Branching on symmetry in a 2-RDM bound: 8 electrons in 6 orbitals of the cation [CH+]=C=NON

The cation C₂H₃N₂O⁺ (SMILES [CH+]=C=NON, with its heavy atoms numbered from the left). Bond lengths in Å: C2–N3 1.29; N3–O 1.23. We keep 8 electrons in 6 localized RHF/6-31G* orbitals, and freeze the other 28. Filled in the mean field: 1 = σ(N3–O), 2 = π(N3–O), 3 = sp(N3), 4 = p(N5). Empty: 5 = π*(C2–N3–O), 6 = σ*(N3–O).

H = Σ h_pq E_pq + ½ Σ (pq|rs)(E_pq E_rs − δ_qr E_ps), where E_pq = a_p†a_q + b_p†b_q, and a and b annihilate up and down electrons. Our bounds are for this finite model, defined by these rounded integrals, with h_pq = h_qp, (pq|rs) = (qp|rs) = (rs|pq) and all others zero. Repulsion integrals under 8 were replaced by their mean field. All energies are in millihartree.
h11 = −5337, h22 = −4203, h33 = −3902, h44 = −2997, h55 = −3500, h66 = −3891, h13 = −165, h16 = 88, h24 = −61, h25 = −136, h36 = −166, h45 = −206
(11|11) = 911, (11|22) = 652, (11|33) = 522, (11|44) = 311, (11|55) = 544, (11|66) = 806, (22|22) = 647, (22|33) = 400, (22|44) = 323, (22|55) = 472, (22|66) = 612, (33|33) = 774, (33|44) = 226, (33|55) = 537, (33|66) = 568, (44|44) = 615, (44|55) = 284, (44|66) = 300, (55|55) = 536, (55|66) = 564, (66|66) = 787
(12|12) = 68, (13|13) = 25, (15|15) = 21, (16|16) = 202, (23|23) = 12, (24|24) = 11, (25|25) = 119, (26|26) = 32, (35|35) = 50, (36|36) = 40, (45|45) = 43, (56|56) = 36
(11|13) = 11, (11|16) = −52, (11|24) = −10, (11|25) = 48, (11|36) = 47, (11|45) = 55, (22|16) = −105, (22|24) = 14, (22|25) = 120, (22|36) = 34, (22|45) = 33, (33|13) = 35, (33|16) = 122, (33|24) = −35, (33|25) = −98, (33|45) = 82, (44|13) = −9, (44|16) = −33, (44|24) = 32, (44|25) = 39, (44|36) = 10, (44|45) = −93, (55|13) = 11, (55|16) = 52, (55|24) = −19, (55|25) = −38, (55|36) = 10, (55|45) = 61, (66|13) = 11, (66|16) = −11, (66|24) = −13, (66|25) = 25, (66|36) = 32, (66|45) = 63
(12|26) = −20, (12|35) = −20, (12|56) = −40, (13|16) = 16, (13|25) = −10, (13|36) = 24, (15|23) = −9, (15|26) = −23, (15|35) = 13, (15|56) = 13, (16|24) = −25, (16|25) = −120, (16|36) = −11, (16|45) = 28, (23|35) = −23, (23|56) = −8, (24|25) = 26, (24|45) = −13, (25|36) = 11, (25|45) = −24, (34|35) = 13, (35|56) = 19, (46|56) = 8

We want a narrow window on the energy E of the lowest singlet. Does symmetry help more than further positivity conditions? The variational 2-RDM (two-electron reduced density matrix) lower bound, or bootstrap, is a semidefinite program. Its unknowns are the one- and two-body moments (expectation values), and it minimizes ⟨H⟩ under conditions that the true state meets. The moments that it finds, the minimizer, need not be those of any state. They can be taken real, and averaged over spin rotations and the changes of orbitals' signs that leave H unchanged. We start with the sum rules ⟨N⟩ = 8, ⟨E_pq N⟩ = 8⟨E_pq⟩ and ⟨S²⟩ = 0, and with ⟨O†O⟩ ≥ 0 for every O that removes two electrons (the P condition), adds two (Q) or moves one (G). Our plan from the start is to branch on a symmetry. In the first step we compare that with some cheap conditions, and then we set a target for the gap. At each later step we try further conditions, going on to larger ones, up to a limit, if none gains much. We shortlist them by their results, and from that list keep the cheapest that meets the target, or else the cheapest that gains at least three quarters as much as the best.

For orbital 1, say, α1 = a1†a1, β1 = b1†b1, α1′ = 1 − α1, n1 = E11, m1 = 2 − n1, S1 is its spin, and z1, s1 and d1 project on zero, single and double occupation. A configuration lists the number of electrons in each orbital. The upper bound comes from a trial state, here the lowest singlet eigenvector, at −20483.011. Its main configurations, with their weights rounded down, are 222200 96.3%, 202220 1.0%, 112211 0.86%, 022202 0.41%, 212120 0.31%, 212210 0.29%. Numbers are computed in floating point unless they are called proved. Proved bounds are rounded outwards. Unproved energies and gains can be off by 1 in their last digit, as we round them so that they add up. Working uses the printed numbers, an expectation value given without working uses the unrounded moments, and a 0 may be a small number rounded.

Step 1. P, Q and G give −20485.138, which leaves a gap of 2.127. We show a few of the moments, rounded, in units of 10⁻⁴. We mostly pick ones that differ a lot from the trial state's, or that a test below depends on.
moment | meaning | trial state | minimizer
m1n6 | holes in σ(N3–O) times electrons in σ*(N3–O) | 271 | 310
m2m3 | holes in π(N3–O) times holes in sp(N3) | 8 | 51
m3n6 | holes in sp(N3) times electrons in σ*(N3–O) | 29 | 95
n5n6 | electrons in π*(C2–N3–O) times electrons in σ*(N3–O) | 113 | 211
S5·S6 | spin correlation of π*(C2–N3–O) and σ*(N3–O) | −27 | −45
E52² | a pair from π(N3–O) to π*(C2–N3–O) | −2023 | −2139
E61² | a pair from σ(N3–O) to σ*(N3–O) | −1290 | −1383
Against the trial state, the minimizer changes the terms of H that move no electrons by +4.25. Among the others, it saves most on moving a pair from σ(N3–O) to σ*(N3–O) (−1.88), then a pair from π(N3–O) to π*(C2–N3–O) (−1.37), then two electrons from σ(N3–O) and π(N3–O) to π*(C2–N3–O) and σ*(N3–O) (−0.99).
With K = n5 + n6 electrons excited, ⟨K(K − 1)⟩/⟨K⟩ would be 1 for double excitations alone. It is 0.99 in the trial state and 1.24 in the minimizer, whose excitations come in larger bunches.

To find the numbered tests, we scan thousands of simple inequalities at the minimizer, and pick a few that it breaks, favouring short ones with a large estimated gain. For contrast, we sometimes add one that it meets.

(1) X = α1′ + β5 − α6 takes integer values, so X(X − 1) ≥ 0.
⟨½X(X − 1)⟩ = ⟨α6 + α1′β5 − α1′α6 − β5α6⟩ = 114 + 45 − 97 − 68 = −6, which is impossible. The trial state gives 10.4. Mixing in 6/16.4 ≈ 37% of the trial state would repair it, so alone it can close at most that much of the gap.

Erdahl's T1 condition is ⟨O†O + OO†⟩ ≥ 0 for any sum O of products of three annihilators. The three-body terms cancel. T2 is like T1, but for products of a creator followed by two annihilators. Braces limit O to some orbitals. Three sets in braces give the orbitals for each of O's three factors. We can ask that a few orbitals have a positive reduced density matrix, with only the electron numbers and spins that the other orbitals can complete. Its higher moments are new unknowns, shared with any other condition on those orbitals.
A condition's cost is its number of Lagrange multipliers: one for an equation or inequality, and r(r + 1)/2 for each spin block with r rows, which makes 2034 for P, Q and G. Its least eigenvalue is that of its matrix at the current minimizer, in the moments' units, with a row for each distinct product of operators. Its gain is the rise in the bound when we add it and solve again. A density matrix has a row for each allowed state. Higher moments are chosen to make the least eigenvalue as large as possible, even where kept conditions share them.
To search for good orbitals for a type of condition, we estimate the gains of many choices, solve with up to three of the most promising, and list the best. Other candidates may just take the orbitals of a numbered test. In all we solve with 10 conditions, and list 5.
condition | cost | least eigenvalue | gain
(1) alone | 1 | – | 0.032
density matrix of {1,2} | 15 | 3.8 | 0.000
T1 on {1,3,6} | 37 | −5.8 | 0.061
(1) for every choice of orbitals | 60 | – | 0.032
T2 on {5,6}†{1,3}{5,6} | 172 | −11 | 0.160

Now consider symmetry. Every term of H changes the number of electrons in {1,3,6} by an even amount, so an eigenstate can be taken to have a definite parity there, which is that of the number of singly occupied orbitals.
{1,3,6} is even in the trial state, which requires four inequalities. The minimizer does worst on s1 + s3 − s6 ≥ 0, with ⟨s1 + s3 − s6⟩ = 98 + 16 − 102 = 12, which passes this test.

We can add the density matrix of such a set with both parities, or branch: solve once with only its even states and once with only its odd ones, and take the lower of the two bounds.
orbitals | both parities | even | odd | gain
{1,3,6} | −20484.833 | −20484.786 | −20142.719 | 0.352
As planned, we branch on {1,3,6}, which gains more than the best of the conditions above, though we put a low cap on their cost. The density matrix with both parities already gives 0.305 of that gain. Adding all of T1 instead would gain 0.911 at a cost of 2695. The odd branch is already above the trial state, so only the even one needs more work, and its gap is 1.775. We set a target of 0.3. From now on, a density matrix keeps only the states that can occur in that branch.

Step 2. The unit is now 10⁻⁵.
moment | meaning | trial state | minimizer
d6 | σ*(N3–O) doubly occupied | 521 | 638
m2m3 | holes in π(N3–O) times holes in sp(N3) | 76 | 496
n5n6 | electrons in π*(C2–N3–O) times electrons in σ*(N3–O) | 1131 | 1883
S5·S6 | spin correlation of π*(C2–N3–O) and σ*(N3–O) | −266 | −347
E61² | a pair from σ(N3–O) to σ*(N3–O) | −12903 | −13737
⟨K(K − 1)⟩/⟨K⟩ is 1.19, against 0.99 in the trial state.

(2) This tests the spins and occupations of σ(N3–O), π*(C2–N3–O) and σ*(N3–O) with the T2 operators u = b6†a5a6, v = b1†a1a5 and w = b3†a3a5, writing (u,v) for ⟨u†v + vu†⟩.
(u,u) = ⟨α5α6β6′ + α5′α6′β6⟩ = ⟨β6 + α5α6 − α5β6 − α6β6⟩ = 1140 + 355 − 586 − 638 = 271
(v,v) = ⟨α1β1′α5 + α1′β1α5′⟩ = ⟨α1′ − α1′β1′ − α1′α5 + β1′α5⟩ = 965 − 487 − 250 + 406 = 634
(w,w) = ⟨α3β3′α5 + α3′β3α5′⟩ = ⟨α3′ − α3′β3′ − α3′α5 + β3′α5⟩ = 401 − 326 − 365 + 348 = 58
(u,v) = ⟨a1†b6†b1a6⟩ = 419
(u,w) = ⟨a3†b6†b3a6⟩ = 36
(v,w) = ⟨−a1†b3†b1a3⟩ = −9
For O = 3u − 2v − 2w, (O,O) = 9(271) + 4(634) + 4(58) − 12(419) − 12(36) + 8(−9) = −325, which is impossible. The trial state gives 62. So alone it can close at most 325/387 ≈ 84% of the gap.

T2′ extends T2 by letting each of its two squares add its own single annihilators, on any of the same orbitals, to O.
We solve with 26 conditions, and list 11.
condition | cost | least eigenvalue | gain
(2) alone | 1 | – | 0.037
(2) with any coefficients | 6 | −20 | 0.037
density matrix of {1,2} | 15 | 36 | 0.000
T1 on {1,2,6} | 37 | −40 | 0.011
T2 on {1,2} | 39 | 276 | 0.000
T2′ on {1,2} | 81 | 229 | 0.000
T2 on {5,6}†{1,3}{5,6} | 172 | −55 | 0.084
T1 on {1,6}{1,2,3}{2,3,6} | 181 | −62 | 0.045
T1 on {1,2,3,6} | 220 | −63 | 0.046
density matrix of {1,2,5,6} | 364 | −11 | 0.879
T2′ on {1,3,6}†{5}{1,3,6} | 396 | −52 | 0.113
We keep the density matrix of {1,2,5,6}, and the gap falls to 0.896.

Step 3.
moment | meaning | trial state | minimizer
z3 | sp(N3) empty | 290 | 306
m3m4 | holes in sp(N3) times holes in p(N5) | 3 | 96
S3·S5 | spin correlation of sp(N3) and π*(C2–N3–O) | 0 | −32
E52² | a pair from π(N3–O) to π*(C2–N3–O) | −20235 | −20742
E61E52 | electrons from σ(N3–O) to σ*(N3–O) and from π(N3–O) to π*(C2–N3–O) | 17433 | 17817

(3) The spin of sp(N3) can't pair fully with π*(C2–N3–O) and σ*(N3–O) at once. They have spin j ≤ 1, and its product with a spin ½ is at least −(j + 1)/2. So S3·(S5 + S6) ≥ −s3.
⟨s3 + S3·S5 + S3·S6⟩ = 102 + (−32) + (−59) = 11, so it holds. The trial state gives 35.

(4) This tests the amplitude for moving an electron from σ(N3–O) to sp(N3) with the T2 operators u = b3†a3a5, v = b1†a3a5, w = b3†a1a5 and x = b5†a3a6.
(u,u) = ⟨α3β3′α5 + α3′β3α5′⟩ = ⟨α3′ − α3′β3′ − α3′α5 + β3′α5⟩ = 30
(v,v) = ⟨β1′α3α5 + β1α3′α5′⟩ = ⟨α3′ − β1′α3′ + β1′α5 − α3′α5⟩ = 359
(w,w) = ⟨α1β3′α5 + α1′β3α5′⟩ = ⟨α1′ − α1′β3′ − α1′α5 + β3′α5⟩ = 1031
(x,x) = ⟨α3β5′α6 + α3′β5α6′⟩ = ⟨α6 + α3′β5 − α3′α6 − β5α6⟩ = 841
(u,v) = ⟨b3†b1α3′ − b3†b1α5⟩ = −37
(u,w) = ⟨−a3†a1 + a3†a1β3′ + a3†a1α5⟩ = −146
(u,x) = ⟨−a5†b5†b3a6⟩ = 115
(v,w) = ⟨−a3†b3†b1a1⟩ = −192
(v,x) = ⟨−a5†b5†b1a6⟩ = −18
(w,x) = 0
For O = 11u + 2v + 2w − x, (O,O) = 121(30) + 4(359) + 4(1031) + 841 + 44(−37) + 44(−146) − 22(115) + 8(−192) − 4(−18) − 4(0) = −2015, which is impossible. The trial state gives 1228. So alone it can close at most 2015/3243 ≈ 62% of the gap.

We solve with 14 conditions, and list 7.
condition | cost | least eigenvalue | gain
(4) alone | 1 | – | 0.020
(3) alone | 1 | – | 0.000
T1 on {1,2,3} | 37 | 96658 | 0.000
T2 on {1,3,6}†{5}{1,3} | 99 | −9.1 | 0.013
density matrix of {1,3,5,6} | 159 | −8.0 | 0.347
T2′ on {1,3,6}†{5}{1,3,6} | 396 | −12 | 0.048
T2 on {1,3,5} | 423 | −14 | 0.017
We keep the density matrix of {1,3,5,6}, and the gap falls to 0.549.

Step 4. The unit is now 10⁻⁴.
moment | meaning | trial state | minimizer
m1 | holes in σ(N3–O) | 184 | 190
n5 | electrons in π*(C2–N3–O) | 495 | 502
n6 | electrons in σ*(N3–O) | 207 | 216
E61² | a pair from σ(N3–O) to σ*(N3–O) | −1290 | −1313
E61E52 | electrons from σ(N3–O) to σ*(N3–O) and from π(N3–O) to π*(C2–N3–O) | 1743 | 1774
Against the trial state, the minimizer changes the terms of H that move no electrons by +1.50. Among the others, it saves most on moving two electrons from σ(N3–O) and π(N3–O) to π*(C2–N3–O) and σ*(N3–O) (−0.68), then a pair from σ(N3–O) to σ*(N3–O) (−0.45), then two electrons from σ(N3–O) and p(N5) to π*(C2–N3–O) and σ*(N3–O) (−0.23).

Doublet or quartet limits O to that spin.
We solve with 33 conditions, and list 12. From a long list like this one we also drop some at random, but never the best of all.
condition | cost | least eigenvalue | gain
density matrix of {1,2,3} | 80 | 0.02 | 0.000
T1 on {1,2,3,4} | 220 | 9646 | 0.000
density matrix of {1,2,3,5} | 364 | −0.09 | 0.081
T2 on {1,3,6}†{1,3}{2,5} | 378 | −0.61 | 0.001
T2′ on {1,3,6}†{5}{1,3,6} | 396 | 0.08 | 0.000
T2 on {1,2,3} | 423 | 0.82 | 0.000
T2′ on {1,2,3} | 606 | 0.82 | 0.000
T1 on {1,2,3,4,5} | 875 | 2.4 | 0.000
T2′ on {1,3,6}†{2,5}{1,3,6} | 1252 | −1.1 | 0.011
quartet T2 on {2,3,4,5,6}†{1,3,4,5,6}{2,3,4,5,6} | 2850 | −1.6 | 0.094
T2 on {1,3,4,5,6} | 9150 | −1.2 | 0.032
T2′ on {1,2,3,4,6}†{1,3,4,5,6}{2,3,4,5,6} | 19503 | −4.6 | 0.319
The last addition has cut the gain of T2′ on {1,3,6}†{5}{1,3,6} from 0.048 to 0.000. We keep T2′ on {1,2,3,4,6}†{1,3,4,5,6}{2,3,4,5,6}, and the gap falls to 0.230.

That meets the target. Without branching, the same additions and the density matrix of {1,3,6} with both parities would leave 0.238. For comparison, the even branch would leave 1.129 with all of T1 at a cost of 2695, or 0.078 with all of T2′ at a cost of 30201.

For the conditions that we kept, the Lagrange multipliers write H as a constant plus terms with nonnegative expectation values (a sum-of-squares certificate, too long to print). Rounding them and the trial state, checking in exact arithmetic and rounding the result outwards proves that the odd branch is at least −20142.720, and that −20483.242 ≤ E ≤ −20483.011.
Evaluating the certificate in the trial state shows where the remaining gap is, rounded so as to add up: 0.006 in P, 0.002 in Q, 0.163 in G, 0.006 in the density matrix of {1,2,5,6}, 0.006 in the density matrix of {1,3,5,6} and 0.047 in T2′ on {1,2,3,4,6}†{1,3,4,5,6}{2,3,4,5,6}. The other condition has under 0.001.